First hole band in a continuum model of twisted bilayer WS₂ at 2°

Take a moiré period of 9.1 nm and a mass of 0.4 mₑ, rounded so that a wave p = (h, j), in reciprocal vectors 60° apart, costs 61|p|² = 61(h² + hj + j²) meV. Summing over g = (1, 0), (−1, 1), (0, −1), and with illustrative couplings, one valley's holes see −22 Σ cos(g·r + 50°) in layer 1 and −22 Σ cos(g·r − 50°) in layer 2. Tunnelling out of layer 2 multiplies by −24 Σ exp(iq·r), over q = (−1/3, −1/3), (2/3, −1/3), (−1/3, 2/3). Bloch vector k has p = k + G + K in layer 1 and k + G − K in layer 2, with K = (1/3, 1/3). G is any reciprocal vector. With bands E₁(k) ≤ E₂(k) ≤ …, bound the first one's width W and the gap Δ = min E₂ − max E₁, and test whether the band is topological.

Bounds not marked as approximate are rounded outwards (lower ones down, upper ones up), scaled squared distances up and margins down. Percentages and bounds on W and Δ come from the printed numbers.

The potential is at least −42.5 and the tunnelling at most 72 in norm, so H ≥ 61|p|² − 114.5. Using that on the waves beyond a cutoff, in the Schur complement, gives a lower matrix to set against Ritz's. At Γ and ±K, combine each wave with its turns by 120°, which takes (1, 0) to (−1, 1), and by 240°, weighted by 1, ωᵐ and ω²ᵐ, with ω = exp(2πi/3). H conserves this rotation index m, and the waves with |p|² ≤ 1/3 give these small matrices:

k | m | layer: diagonal entry | size of coupling | lowest level ≤ | with more waves
Γ | 0 | 1: 61/3 − 22 cos 50° ≈ 6.192; 2: 61/3 − 22 cos 50° ≈ 6.192 | 48 | −41.80 | [−56.07, −56.06]
Γ | 1 | 1: 61/3 − 22 cos 170° ≈ 42.00; 2: 61/3 − 22 cos 170° ≈ 42.00 | 24 | 18.00 | [−10.36, −10.35]
Γ | 2 | 1: 61/3 − 22 cos 290° ≈ 12.81; 2: 61/3 − 22 cos 290° ≈ 12.81 | 24 | −11.19 | [−18.15, −18.14]
K | 0 | 1: 61/3 − 22 cos 50° ≈ 6.19; 2: 0 | 24√3 | −38.58 | [−58.05, −58.04]
K | 1 | 1: 61/3 − 22 cos 290° ≈ 12.81 | – | 12.81 | [−9.88, −9.87]
K | 2 | 1: 61/3 − 22 cos 170° ≈ 42.00 | – | 42.00 | [−4.44, −4.43]

Inversion with the layers swapped gives −K the levels of K, with the same m. In the whole zone |k| ≤ 1/√3, and one lower matrix serves for all levels below −8 if the omitted waves lie higher:

waves | omitted waves at least | upper − lower for E₁ and E₂ at the corners
24 | 61(√(13/3) − 1/√3)² − 114.5 ≈ 24 | up to about 16
42 | 61(√(19/3) − 1/√3)² − 114.5 ≈ 115 | up to about 0.31
72 | 61(√(31/3) − 1/√3)² − 114.5 ≈ 310 | up to about 0.0020
108 | 61(√(49/3) − 1/√3)² − 114.5 ≈ 618 | up to about 6.0×10⁻⁶

The symmetry k → −k, the rotations and a mirror with complex conjugation leave 1/12 of the zone, a triangle with corners Γ = (0, 0), M = (1/2, 0) and K = (1/3, 1/3). Cut it into cells, and let μ ≤ E₁ be the lower matrix's least eigenvalue. For any point c, μ − 61|k − c|² is concave in k, so its least value at the corners bounds the whole cell. With rounded entries, four triangles give E₁ ≥ −59.28:

corners | μ there | c | 61 × squared distance to c | least difference
Γ, (1/4, 0), (1/6, 1/6) | −56.07, −57.00, −57.22 | (0.11, 0.1) | 2.02, 0.96, 0.70 | −58.09
(1/6, 1/6), (1/3, 1/12), K | −57.22, −57.64, −58.05 | (0.28, 0.25) | 1.79, 1.33, 0.87 | −59.01
(1/4, 0), M, (1/6, 1/6) | −57.00, −57.84, −57.22 | (0.35, 0.07) | 1.34, 1.04, 1.54 | −58.88
(1/3, 1/12), M, K | −57.64, −57.84, −58.05 | (0.41, 0.17) | 1.23, 1.33, 1.23 | −59.28

From above, freeze each cell's lowest state at its centre. Its energy is convex in k, so the corners prove E₁ ≤ −54.82:

corners | frozen state's energy there
Γ, (1/4, 0), (1/12, 1/12) | −54.82, −55.87, −56.25
(1/12, 1/12), (1/4, 0), (1/6, 1/6) | −55.96, −56.49, −56.75
(1/6, 1/6), M, K | −55.77, −56.14, −56.51
(1/4, 0), M, (1/6, 1/6) | −56.46, −56.32, −56.15

E₂ is bounded from below like E₁, after adding to the lower matrix a large multiple of the projector on the centre's lowest state, which has rank one. Conversely, E₁ ≤ −58.04402 at K, E₁ ≥ −56.06120 at Γ and E₂ ≤ −18.14476 at Γ, so Δ ≤ 37.91644 and W ≥ 1.98282. The slack is the distance to that, as a share of it. Now bisect the worst cell repeatedly, each half keeping its parent's bound if that is better. Here the corner values and distances aren't rounded.

triangles, at most | min E₁ ≥ | max E₁ ≤ | min E₂ ≥ | W ≤ | slack | time
4 | −59.22 | −54.82 | −18.81 | 4.40 | 122% | 0.3 s
16 | −58.125 | −56.056 | −18.145 | 2.069 | 4.3% | 1.5 s
64 | −58.04411 | −56.06119 | −18.14493 | 1.98292 | 0.0050% | 4.3 s

So 1.98282 ≤ W ≤ 1.98292 and 37.91626 ≤ Δ ≤ 37.91644 meV. The band is isolated, with Δ/W ≥ 19, and has m = 0, 0 and 0 at Γ, K and −K. Up to sign, their sum is the Chern number modulo 3, so that is a multiple of 3, perhaps zero.

As the tunnelling varies from its 24 meV, these are the lowest state's m and the least margin by which it lies below the next:

tunnelling | Γ | K | −K
2 | 0, by 9.2 | 0, by 13 | 0, by 13
5 | 0, by 15 | 0, by 22 | 0, by 22
12 | 0, by 24 | 0, by 34 | 0, by 34
30 | 0, by 43 | 0, by 52 | 0, by 52